Seven neutrons in the 0j15/2 shell with an attraction in J = 12 pairs alone: bounds on the lowest I = 49/2 level

Seven neutrons occupy one j = 15/2 orbit, a finite basis of 16 states. In MeV,
H = −n₁₂,
where n_J counts the pairs of angular momentum J = 0, 2, …, 14. The lowest level thus has as many J = 12 pairs as its quantum numbers permit. Bound E, the lowest of the four levels with total spin I = 49/2.

Bounds are rounded outwards (lower ones down, upper ones up), and the certificate's collected terms down. Gaps and percentages come from the printed numbers.

⟨H⟩ depends only on the mean n_J ≥ 0, so minimizing it under any conditions that every state obeys bounds E from below. There are 7·6/2 = 21 pairs, so E ≥ 21·(−1) = −21. Written as a sum over pairs, I² fixes X = 6 n₂ + 20 n₄ + 42 n₆ + 72 n₈ + 110 n₁₀ + 156 n₁₂ + 210 n₁₄ at I(I + 1) + 7·5·j(j + 1) = 2499/4 + 8925/4 = 2856. These sum rules give −18.31, at n₀ = 35/13 and n₁₂ = 238/13.

The square of the rank-k multipole operator (k = 2, …, 15) can't be negative. Recoupled into pairs, it is G_k = 7 + 2 Σ R_k(J) n_J ≥ 0, with R_k(J) = −16{15/2 15/2 J; 15/2 15/2 k} (a 6j symbol). With v particles unpaired (the seniority), the quasi-spin Casimir gives n₀ = (7 − v)(11 − v)/32. The levels divide into 1 with v = 5 and 3 with v = 7, so n₀ ≤ 3/8.

Of these 15 inequalities the minimum violates seven. Each step imposes the violated one that raises the bound most. Only the closest runners-up are named, and bounds come from the unrounded minima.
1. G₉ ≈ 7 − 2 n₀ + 0.7563 n₂ − 0.2382 n₄ − 0.0643 n₆ + 0.1801 n₈ − 0.0682 n₁₀ − 0.5947 n₁₂ − 0.0539 n₁₄ is −9.27 there. Imposing G₉ ≥ 0 gives E ≥ −15.95, at n₂ ≈ 3.40, n₁₂ ≈ 15.94 and n₁₄ ≈ 1.66. In its place, G₂ (which was −3.3) would give −16.24, G₃ (which was −11) would give −16.34 and G₈ (which was −1.2) would give −17.24.
2. G₈ = 7 + (965770 n₀ − 215878 n₂ − 150190 n₄ + 305762 n₆ − 313158 n₈ + 293930 n₁₀ − 359086 n₁₂ − 72670 n₁₄)/482885 is −6.62 there. Imposing G₈ ≥ 0 gives E ≥ −12.90, at n₂ ≈ 1.46, n₁₀ ≈ 5.59, n₁₂ ≈ 12.90 and n₁₄ ≈ 1.05. In its place, G₃ (which was −9.5) would give −13.99, G₇ (which was −0.53) would give −15.45 and G₁₀ (which was −1.3) would give −15.53.
3. G₂ = 7 + (3570 n₀ + 3074 n₂ + 2010 n₄ + 602 n₆ − 798 n₈ − 1710 n₁₀ − 1526 n₁₂ + 490 n₁₄)/1785 is −6.6 there. Imposing G₂ ≥ 0 gives E ≥ −12.05, at n₂ ≈ 0.856, n₆ ≈ 4.02, n₁₀ ≈ 0.532, n₁₂ ≈ 12.04 and n₁₄ ≈ 3.55. In its place, G₁₀ (which was −2.2) would give −12.13.
4. G₃ = 7 − (881790 n₀ + 642694 n₂ + 194470 n₄ − 236642 n₆ − 400722 n₈ − 164970 n₁₀ + 294294 n₁₂ + 248430 n₁₄)/440895 is −1.93 there. Imposing G₃ ≥ 0 gives E ≥ −11.42, at n₂ ≈ 0.233, n₆ ≈ 4.72, n₈ ≈ 0.703, n₁₂ ≈ 11.41 and n₁₄ ≈ 3.93. In its place, G₇ (which was −1.9) would give −11.84.
5. G₇ ≈ 7 − 2 n₀ + 0.0706 n₂ + 0.7365 n₄ − 0.6279 n₆ + 0.0953 n₈ + 0.3192 n₁₀ − 0.4519 n₁₂ − 0.3395 n₁₄ is −2.37 there. Imposing G₇ ≥ 0 gives E ≥ −10.71, at n₄ ≈ 1.13, n₆ ≈ 3.18, n₈ ≈ 0.990, n₁₀ ≈ 0.913, n₁₂ ≈ 10.70 and n₁₄ ≈ 4.09.
Now all 15 hold, and G₉ is no longer tight. For a certificate, subtract the conditions with rounded multipliers, collect terms, and give all 21 pairs the lowest coefficient:
H ≥ H − 0.2321 G₈ − 0.4522 G₂ − 0.6033 G₃ − 0.4043 G₇ − 0.004508 (X − 2856)
≥ 1.0315 + 0.6466 n₀ + 0.1488 n₂ − 0.5589 n₄ − 0.5588 n₆ − 0.5588 n₈ − 0.5588 n₁₀ − 0.5587 n₁₂ − 0.5587 n₁₄
≥ 1.0315 − 21·0.5589 ≥ −10.71.
Leaving out one group at a time, the linear program falls to −13.99 without the even-rank G_k and to −12.82 without the odd-rank G_k, and can spare seniority.

Trial states in this sector bound E from above. The one of seniority 5, with n_J ≈ 0.38, 0.33, 1.03, 1.57, 2.45, 3.61, 4.60, 7.03, gives E ≤ −4.59. One of greatest G₂, with n_J ≈ 0.27, 0.25, 1.41, 1.68, 2.39, 3.21, 4.58, 7.22, gives E ≤ −4.57. The best I = 49/2 vector in 15 determinants (20 ms), with n_J ≈ 0.03, 0.60, 1.18, 1.52, 2.10, 3.38, 5.90, 6.29, gives E ≤ −5.89. The best vector's excess of 4.82 MeV over −10.71 comes from the certificate's terms (multiplier times value in the unrounded state), led by 0.4043·3.38 for G₇ (28%), 0.6033·2.07 for G₃ (26%), 0.4522·2.43 for G₂ (23%), 0.2321·2.74 for G₈ (13%) and 0.7077·0.598 for n₂ (9%).

For O of the form a†a†a† (T1) or a†a†a (T2), the three-body terms of O†O + OO† ≥ 0 cancel, which leaves 40 matrix conditions on the n_J, of size ≤ 8. Step 5 violates 22, above all T2 at rank 1/2. That one implies −104 n₀ + 14 n₂ + 81 n₄ − 18 n₆ + 69 n₈ + 70 n₁₀ − 44 n₁₂ − 15 n₁₄ ≥ 0, where step 5 has −366, and this cut alone gives −9.23. With all 40, a minimum (uncertified) has n_J ≈ 0, 0.39, 1.20, 1.82, 1.59, 3.34, 7.23, 5.45.
conditions | E ≥ | gap | time
sum rules | −18.31 | 823% | <1 ms
linear program | −10.71 | 319% | 3 ms
+ T1 | −9.55 | 242% | 30 ms
+ T2 | −7.23 | 89% | 80 ms
Gaps to the upper bound are shares of the 1.51 MeV of binding below −4.38, the mean energy of all states. So −7.23 ≤ E ≤ −5.89 MeV, with the lower bound from the T2 row, whose own certificate isn't printed.

Adding ⟨H⟩ ≤ −5.89 and extremizing each n_J encloses its mean in the true lowest state.
J | linear program | + T1, T2
0 | 0.00 to 0.38 | 0.00 to 0.38
2 | 0.00 to 2.41 | 0.00 to 1.43
4 | 0.00 to 3.95 | 0.05 to 2.14
6 | 0.00 to 5.25 | 0.47 to 2.95
8 | 0.00 to 6.22 | 1.26 to 3.82
10 | 0.00 to 7.52 | 2.30 to 4.88
12 | 5.89 to 10.71 | 5.89 to 7.23
14 | 4.08 to 7.73 | 5.37 to 6.77
An average state has n₁₂ = 4.375, so the lowest one has at least 1.3 times as many J = 12 pairs.